Consistent marginals for the spin-2 XX J₁–J₂ chain with single-ion anisotropy

Each site n ∈ ℤ has a spin Sₙ of length 2 (ħ = 1), and

H = Σₙ [SˣₙSˣₙ₊₁ + SʸₙSʸₙ₊₁ + 0.5 (SˣₙSˣₙ₊₂ + SʸₙSʸₙ₊₂) + (Sᶻₙ)²].

Bound the ground-state energy per site, e, by requiring a cluster's density matrix to look translation invariant.

Gaps and percentages come from the printed, rounded numbers, unless stated otherwise.

On S₁…S₄, sharing each term equally among its copies gives

K = (1/3) (Sˣ₁Sˣ₂ + Sʸ₁Sʸ₂ + Sˣ₂Sˣ₃ + Sʸ₂Sʸ₃ + Sˣ₃Sˣ₄ + Sʸ₃Sʸ₄) + (1/4) [Sˣ₁Sˣ₃ + Sʸ₁Sʸ₃ + Sˣ₂Sˣ₄ + Sʸ₂Sʸ₄ + (Sᶻ₁)² + (Sᶻ₂)² + (Sᶻ₃)² + (Sᶻ₄)²],

whose translates add up to H. The lowest sectors of K begin at −3.0964 for total Sᶻ = 0 (85 states), −2.984 for ±1 (80) and −2.651 for ±2 (68). So e ≥ −3.097 (bounds are verified and rounded outwards). Averaged over translations, the true state has the same reduced density matrix (marginal) on S₁S₂S₃ and S₂S₃S₄, and minimizing ⟨K⟩ under that condition raises the bound to −2.494. To see what matters, each row below requires one more operator to have the same mean on all its copies in the cluster. Each was picked for its gain and simplicity, from up to 13 tried at that step. Any last rows that gained almost nothing are left out.

operator | copies' means in the previous optimal density matrix | e ≥ | part of the full gain so far | lost if only this row is dropped (from unrounded values)
SˣₙSˣₙ₊₁ + SʸₙSʸₙ₊₁ | −4.03, 2.34, −4.03 | −2.559 | 89% | 25%
(Sᶻₙ)²(Sᶻₙ₊₁)² | 0.33, 0.55, 0.33 | −2.522 | 95% | 2%
Sᶻₙ(Sᶻₙ₊₁)³ | −0.42, −0.32, −0.39 | −2.518 | 96% | 0.3%
(Sᶻₙ)² | 0.49, 0.54, 0.57, 0.49 | −2.514 | 97% | 1%
(Sₙ·Sₙ₊₁)² | 16.37, 16.92, 16.31 | −2.511 | 97% | 0.6%

The multipliers of these conditions add terms that cancel between translates. Rounded, they give the certificate

K′ = 0.25 (Sˣ₁Sˣ₂ + Sʸ₁Sʸ₂) + 0.5 (Sˣ₂Sˣ₃ + Sʸ₂Sʸ₃) + 0.25 (Sˣ₃Sˣ₄ + Sʸ₃Sʸ₄) + 0.25 (Sˣ₁Sˣ₃ + Sʸ₁Sʸ₃) + 0.25 (Sˣ₂Sˣ₄ + Sʸ₂Sʸ₄) + 0.15 (Sᶻ₁)² + 0.3 (Sᶻ₂)² + 0.4 (Sᶻ₃)² + 0.15 (Sᶻ₄)² − 0.1 (Sᶻ₁)²(Sᶻ₂)² + 0.2 (Sᶻ₂)²(Sᶻ₃)² − 0.1 (Sᶻ₃)²(Sᶻ₄)² − 0.05 Sᶻ₁(Sᶻ₂)³ + 0.05 Sᶻ₂(Sᶻ₃)³.

The multiplier of (Sₙ·Sₙ₊₁)² rounds to zero. The lowest sectors of K′ begin at −2.5294 for total Sᶻ = 0, −2.443 for ±1 and −2.230 for ±2. So e ≥ −2.530. The last row's −2.511 uses the multipliers before rounding, and the full −2.494 uses all the conditions, in separate certificates.

Matrix-product states of bond dimension χ give e ≤ −2.187 (χ = 2), −2.307 (χ = 4), −2.339 (χ = 8), −2.348 (χ = 16) and −2.349 (χ = 32). The best product state found has −2.188, so the correlation energy is about 0.161. The table's three lower bounds impose no condition, equal means for the terms of H, and equal marginals. The gap from the third to −2.349 is given relative to the correlation energy.

cluster | states | no condition | terms of H | marginals | gap | time
S₁S₂S₃ | 125 | −2.678 | −2.678 | −2.678 | 204% | 0.3 s
S₁…S₄ | 625 | −3.097 | −2.548 | −2.494 | 90% | 0.8 s

Hence −2.494 ≤ e ≤ −2.349. The lower bound comes from the marginals on S₁…S₄, by a separate certificate that is not printed. On S₁…S₄, operators outside H close 27% of the gap left at −2.548.

uncertified mean | optimum on 4 spins | trial state
SˣₙSˣₙ₊₁ + SʸₙSʸₙ₊₁ | −2.057 | −2.008
SˣₙSˣₙ₊₂ + SʸₙSʸₙ₊₂ | −2.018 | −1.885
(Sᶻₙ)² | 0.572 | 0.601
(Sᶻₙ)²(Sᶻₙ₊₁)² | 0.418 | 0.418
Sᶻₙ(Sᶻₙ₊₁)³ | −0.329 | −0.252
(Sₙ·Sₙ₊₁)² | 15.589 | 15.421

The optimum has entropy 0.98 bits on S₁…S₄ but 2.62 on S₁S₂S₃, a drop that no translation-invariant state can have.

With coefficient g on O = (Sᶻₙ)², equal marginals within S₁S₂S₃ and freshly optimized trial states with χ ≤ 16 give:

g | e ≥ | e ≤ | product state | gap | ⟨O⟩ at the optimum | in the trial state
0.25 | −3.099 | −2.880 | −2.764 | 189% | 0.798 | 0.841
0.5 | −2.922 | −2.683 | −2.554 | 185% | 0.592 | 0.745
1 | −2.678 | −2.348 | −2.188 | 206% | 0.408 | 0.603
1.5 | −2.498 | −2.074 | −1.876 | 214% | 0.320 | 0.493
2 | −2.352 | −1.872 | −1.605 | 180% | 0.267 | 0.324